An electron and a repulsive charge in a hard sphere with a trigonal field

In atomic units and without spin, H = ½p² + 1/r + 40(x³ − 3xy²) in the continuum ball r < 1, with ψ = 0 at its wall. Enclose E, the lowest level with L_z ≡ 0 mod 3, even parity in y and even parity in z. Levels are counted within that sector.

Bounds are rounded outwards (lower ones and floors down, upper ones up). Gaps come from the printed numbers.

Split off U = 40(x³ − 3xy²), which is at least −40 in the ball. The rest separates, and local energies bound its first levels:
level | orbital (m) | at least | with U = −40
1 | 1s | 7.27 | −32.73
2 | 3d (0) | 18.23 | −21.77
3 | 2s | 22.79 | −17.21
4 | 4f (3) | 25.92 | −14.08
5 | 5g (0) | 34.91 | −5.09
6 | 4d (0) | 43.38 | 3.38
7 | 6h (3) | 45.15 | 5.15
8 | 3s | 47.89 | 7.89
9 | 5f (3) | 56.11 | 16.11
10 | 7i (0) | 56.60 | 16.60
11 | 7i (6) | 56.60 | 16.60
12 | 8k (3) | 69.26 | 29.26

Try f = (1 − r)Y(0, 0), where Y(ℓ, m) are normalized spherical harmonics with Condon–Shortley signs, taken real and going as cos mφ.
  (x³ − 3xy²)Y(0, 0) = r³[−(2√70/35)Y(3, 3)], and ⟨r³⟩ = 5/28.
With ⟨½p²⟩ = 5 and ⟨1/r⟩ = 5/2, E ≤ 5 + 2.5 ≤ 7.50, and the variance is 35.91. Temple's bound E ≥ ⟨H⟩ − variance/(ρ − ⟨H⟩) needs a floor ρ under level 2 but above ⟨H⟩, and −21.77 is too low.

To raise it, replace U by sU − 40(1 − s), so that every level rises with s. A floor ρ for one level then stays valid at larger s. There, each negative root of (H − ρ)v = μ(H − ρ)²v in a basis gives a floor ρ + 1/μ for one of the levels below (Lehmann). With 123 polynomials, and each s chosen beforehand from their Ritz values:
s | floor used | new floors, from level 1 | seconds, given the matrices
0.25 | 29.26 for level 12 | −22.81, −11.99, −7.64, −3.59, 4.73, 13.18, 15.34, 17.72, 25.36, 26.47, 27.55 | 0.006
0.4 | 25.36 for level 9 | −16.94, −6.34, −2.10, 2.98, 10.47, 18.91, 21.57, 23.47 | 0.005
0.45 | 21.57 for level 7 | −14.99, −4.50, −0.25, 5.18, 12.35, 20.81 | 0.005
0.65 | 20.81 for level 6 | −7.31, 2.68, 7.22, 13.97, 19.79 | 0.004
0.75 | 19.79 for level 5 | −3.53, 6.17, 11.01, 18.34 | 0.004
0.9 | 18.34 for level 4 | 2.04, 11.33, 16.75 | 0.004
1 | 16.75 for level 3 | 5.68, 14.74 | 0.004
With ρ = 14.74 as the floor for level 2, the single function f gives about 7.500 − 35.91/7.24, so E ≥ 2.5. Three orthogonal functions, each normalized, do better:
function | row of H | row of H² | coefficient
(1 − r)Y(0, 0) | 7.50, −1.32, −4.71 | 92.16, −36.82, −174.78 | 10
(1 − r)(r − 1/2)Y(0, 0) | −1.32, 24.50, −6.23 | −36.82, 915.74, −375.24 | 1
r³(1 − r)Y(3, 3) | −4.71, −6.23, 28.88 | −174.78, −375.24, 1421.30 | 1
That mixture has ⟨H⟩ ≈ 670.32/102 ≈ 6.57, ⟨H²⟩ ≈ 6570.56/102 ≈ 64.42 and variance 21.3, so 3.9 ≤ E ≤ 6.6.

Lehmann's lower bound is Temple's for the best mixture. Here it and Ritz's upper bound use polynomials in r, x, y and z that vanish at the wall, and Δ ≈ 9.06 is the distance to level 2.
degree | functions | Lehmann from 14.74 | Ritz | gap/Δ | seconds, given the matrices
1 | 1 | 2.5 | 7.6 | 0.56 | 0.002
2 | 2 | 2.5 | 7.4 | 0.54 | 0.003
3 | 4 | 4.7 | 7.3 | 0.29 | 0.002
4 | 7 | 5.36 | 5.94 | 0.064 | 0.003
5 | 11 | 5.57 | 5.82 | 0.028 | 0.003
7 | 23 | 5.673 | 5.706 | 0.0036 | 0.003
9 | 41 | 5.6804 | 5.6859 | 6.1e-4 | 0.004
11 | 67 | 5.68309 | 5.68359 | 5.5e-5 | 0.005
14 | 123 | 5.683540 | 5.683558 | 2.0e-6 | 0.009
The first floor, −21.77, is below E itself.

The best function has ⟨x³ − 3xy²⟩ ≈ −0.0986 (f has 0), and its largest weights are 0.8864 on Y(0, 0), 0.0934 on Y(3, 3), 0.0169 on Y(2, 0), 0.0022 on Y(6, 6) and 7.1e-4 on Y(4, 0) (uncertified).

Scaling the applied field:
factor | steps in s | level 2's floor before | after | lower | upper
0.1 | 1 | 14.23 | 18.20 | 7.2619 | 7.2620
0.3 | 3 | 6.23 | 17.91 | 7.1602 | 7.1603
0.7 | 6 | −9.77 | 16.43 | 6.5872 | 6.5873
1 | 7 | −21.77 | 14.74 | 5.6835 | 5.6836
At factor 1.3 no bound was found.